Checking a proposed bound for the cluster model in a field on a triangle with a tail

Each site has a spin ½ with Pauli matrices X, Y, Z, and a string is a product of these. A bound on the lowest eigenvalue E₀ is claimed by adding the numbered lines. Is the proof sound, and is the claim true?
  (a) H = −4X₁Z₂Z₃ − 4Z₁X₂Z₃ − 4Z₁Z₂X₃Z₄ − Z₃X₄ − Y₁ − Y₂ − Y₃ − Y₄
    (1) −Y₁ − 4Z₁X₂Z₃ − 4X₁Z₂Z₃ ≥ −√33, as these anticommute
    (2) −Y₂ ≥ −1
    (3) −Y₃ − Z₃X₄ ≥ −√2, as these anticommute
    (4) −4Z₁Z₂X₃Z₄ − Y₄ ≥ −√17, as these anticommute
    Claim: E₀ ≥ −1 − √2 − √17 − √33
  (b) H = −3X₁Z₂Z₃ − Z₁X₂Z₃ − 2Z₁Z₂X₃Z₄ − 3Z₃X₄ − 3Y₁ − Y₂ − Y₃ − Y₄
    (1) −3Y₁ − 3X₁Z₂Z₃ − 2Z₁Z₂X₃Z₄ ≥ −√22, as these anticommute
    (2) −Y₂ − Z₁X₂Z₃ ≥ −√2, as these anticommute
    (3) −Y₃ − 3Z₃X₄ ≥ −√10, as these anticommute
    (4) −Y₄ ≥ −1
    Claim: E₀ ≥ −1 − √2 − √10 − √22
  (c) H = −2X₁Z₂Z₃ − 2Z₁X₂Z₃ − 2Z₁Z₂X₃Z₄ − 2Z₃X₄ − 2Y₁ − 2Y₂ − 2Y₃ − 3Y₄
    (1) −2Y₁ − 2Z₁X₂Z₃ ≥ −2√2, as these anticommute
    (2) −2Y₂ − 2X₁Z₂Z₃ ≥ −2√2, as these anticommute
    (3) −2Y₃ − 2Z₃X₄ ≥ −2√2, as these anticommute
    (4) −2Z₁Z₂X₃Z₄ ≥ −2
    Claim: E₀ ≥ −2 − 6√2

Proved bounds are rounded outwards (lower ones down, upper ones up). Percentages come from the rounded numbers as printed.

(a) Line by line:
(1) Z₁X₂Z₃ and X₁Z₂Z₃ commute, and leave the cross term 2(−4Z₁X₂Z₃)(−4X₁Z₂Z₃) = 32Y₁Y₂. The square is 33 + 32Y₁Y₂, so the minimum is −√65, not −√33.
(2) (−Y₂)² = 1, so the minimum is −1.
(3) (−Y₃ − Z₃X₄)² = 2, so the minimum is −√2.
(4) (−4Z₁Z₂X₃Z₄ − Y₄)² = 17, so the minimum is −√17.
The left sides add up to H. With line (1) corrected, the argument proves only E₀ ≥ −√65 − 1 − √2 − √17 = −1 − √2 − √17 − √65 ≥ −14.5996, against the claimed −1 − √2 − √17 − √33 ≈ −12.2819.

For an upper bound, start from the state with Z₁X₂Z₃ = X₁Z₂Z₃ = Z₃X₄ = Z₁Z₂X₃Z₄ = 1. With c = cos θ and s = sin θ, U = exp(iθG/2) has U†PU = cP + i·sPG if P anticommutes with G. Apply U in turn for
  G = Z₁Z₂Z₃, c₁ = 40/41, s₁ = −9/41
  G = Z₃Z₄, c₂ = 40/41, s₂ = −9/41
Only products of the fixed strings have nonzero means in the starting state, so ⟨X₁Z₂Z₃⟩ = ⟨Z₁X₂Z₃⟩ = c₁ = 40/41, ⟨Z₁Z₂X₃Z₄⟩ = c₁c₂ = 1600/1681, ⟨Z₃X₄⟩ = c₂ = 40/41, ⟨Y₁⟩ = ⟨Y₂⟩ = −s₁ = 9/41, ⟨Y₃⟩ = 0, ⟨Y₄⟩ = −s₂ = 9/41. This gives ⟨H⟩ = −4·(40/41) − 4·(40/41) − 4·(1600/1681) − 40/41 − 9/41 − 9/41 − 9/41 ≤ −13.2462. That is below the claimed bound, so the claim is false.

Hence −14.5996 ≤ E₀ ≤ −13.2462, a gap of 10% of the trial energy's depth below the spectrum's mean (at 0). Numerically (uncertified) E₀ ≈ −13.3184, so the lower bound has 95% of the slack.

(b) Line by line:
(1) X₁Z₂Z₃ and Z₁Z₂X₃Z₄ commute, and leave the cross term 2(−3X₁Z₂Z₃)(−2Z₁Z₂X₃Z₄) = 12Y₁Y₃Z₄. The square is 22 + 12Y₁Y₃Z₄, so the minimum is −√34, not −√22.
(2) (−Y₂ − Z₁X₂Z₃)² = 2, so the minimum is −√2.
(3) (−Y₃ − 3Z₃X₄)² = 10, so the minimum is −√10.
(4) (−Y₄)² = 1, so the minimum is −1.
The left sides add up to H. With line (1) corrected, the argument proves only E₀ ≥ −√34 − √2 − √10 − 1 = −1 − √2 − √10 − √34 ≥ −11.4075, against the claimed −1 − √2 − √10 − √22 ≈ −10.2669.

For an upper bound, start from the state with Z₁X₂Z₃ = X₁Z₂Z₃ = Z₃X₄ = Z₁Z₂X₃Z₄ = 1. Apply U in turn for
  G = Z₁Z₂Z₃, c₁ = 4/5, s₁ = −3/5
  G = Z₃Z₄, c₂ = 40/41, s₂ = −9/41
Then ⟨X₁Z₂Z₃⟩ = ⟨Z₁X₂Z₃⟩ = c₁ = 4/5, ⟨Z₁Z₂X₃Z₄⟩ = c₁c₂ = 32/41, ⟨Z₃X₄⟩ = c₂ = 40/41, ⟨Y₁⟩ = ⟨Y₂⟩ = −s₁ = 3/5, ⟨Y₃⟩ = 0, ⟨Y₄⟩ = −s₂ = 9/41. This gives ⟨H⟩ = −3·(4/5) − 4/5 − 2·(32/41) − 3·(40/41) − 3·(3/5) − 3/5 − 9/41 = −2113/205 ≤ −10.3073. That is below the claimed bound, so the claim is false.

Hence −11.4075 ≤ E₀ ≤ −10.3073, a gap of 11% of the trial energy's depth below the spectrum's mean (at 0). Numerically E₀ ≈ −10.4163, so the lower bound has 90% of the slack.

(c) Line by line:
(1) (−2Y₁ − 2Z₁X₂Z₃)² = 8, so the minimum is −2√2.
(2) (−2Y₂ − 2X₁Z₂Z₃)² = 8, so the minimum is −2√2.
(3) (−2Y₃ − 2Z₃X₄)² = 8, so the minimum is −2√2.
(4) (−2Z₁Z₂X₃Z₄)² = 4, so the minimum is −2.
The left sides add up to H − (−3Y₄), not to H. With the missing term bounded by its size, the argument proves only E₀ ≥ −2√2 − 2√2 − 2√2 − 2 − 3 = −5 − 6√2 ≥ −13.4853, against the claimed −2 − 6√2 ≈ −10.4853.

For an upper bound, start from the state with Y₁ = Y₂ = Y₃ = Y₄ = 1. Apply U in turn for
  G = X₁X₂Z₃, c₁ = 4/5, s₁ = −3/5
  G = Z₃Z₄, c₂ = 12/13, s₂ = 5/13
  G = Z₁Z₂X₃X₄, c₃ = 40/41, s₃ = −9/41
Then ⟨X₁Z₂Z₃⟩ = ⟨Z₁X₂Z₃⟩ = −s₁ = 3/5, ⟨Z₁Z₂X₃Z₄⟩ = −c₂s₃ = 108/533, ⟨Z₃X₄⟩ = s₂c₃ = 200/533, ⟨Y₁⟩ = ⟨Y₂⟩ = c₁c₃ = 32/41, ⟨Y₃⟩ = c₁c₂c₃ = 384/533, ⟨Y₄⟩ = c₂c₃ = 480/533. This gives ⟨H⟩ = −2·(3/5) − 2·(3/5) − 2·(108/533) − 2·(200/533) − 2·(32/41) − 2·(32/41) − 2·(384/533) − 3·(480/533) ≤ −10.8202. That is below the claimed bound, so the claim is false.

Hence −13.4853 ≤ E₀ ≤ −10.8202, a gap of 25% of the trial energy's depth below the spectrum's mean (at 0). Numerically E₀ ≈ −11.1113, so the lower bound has 89% of the slack.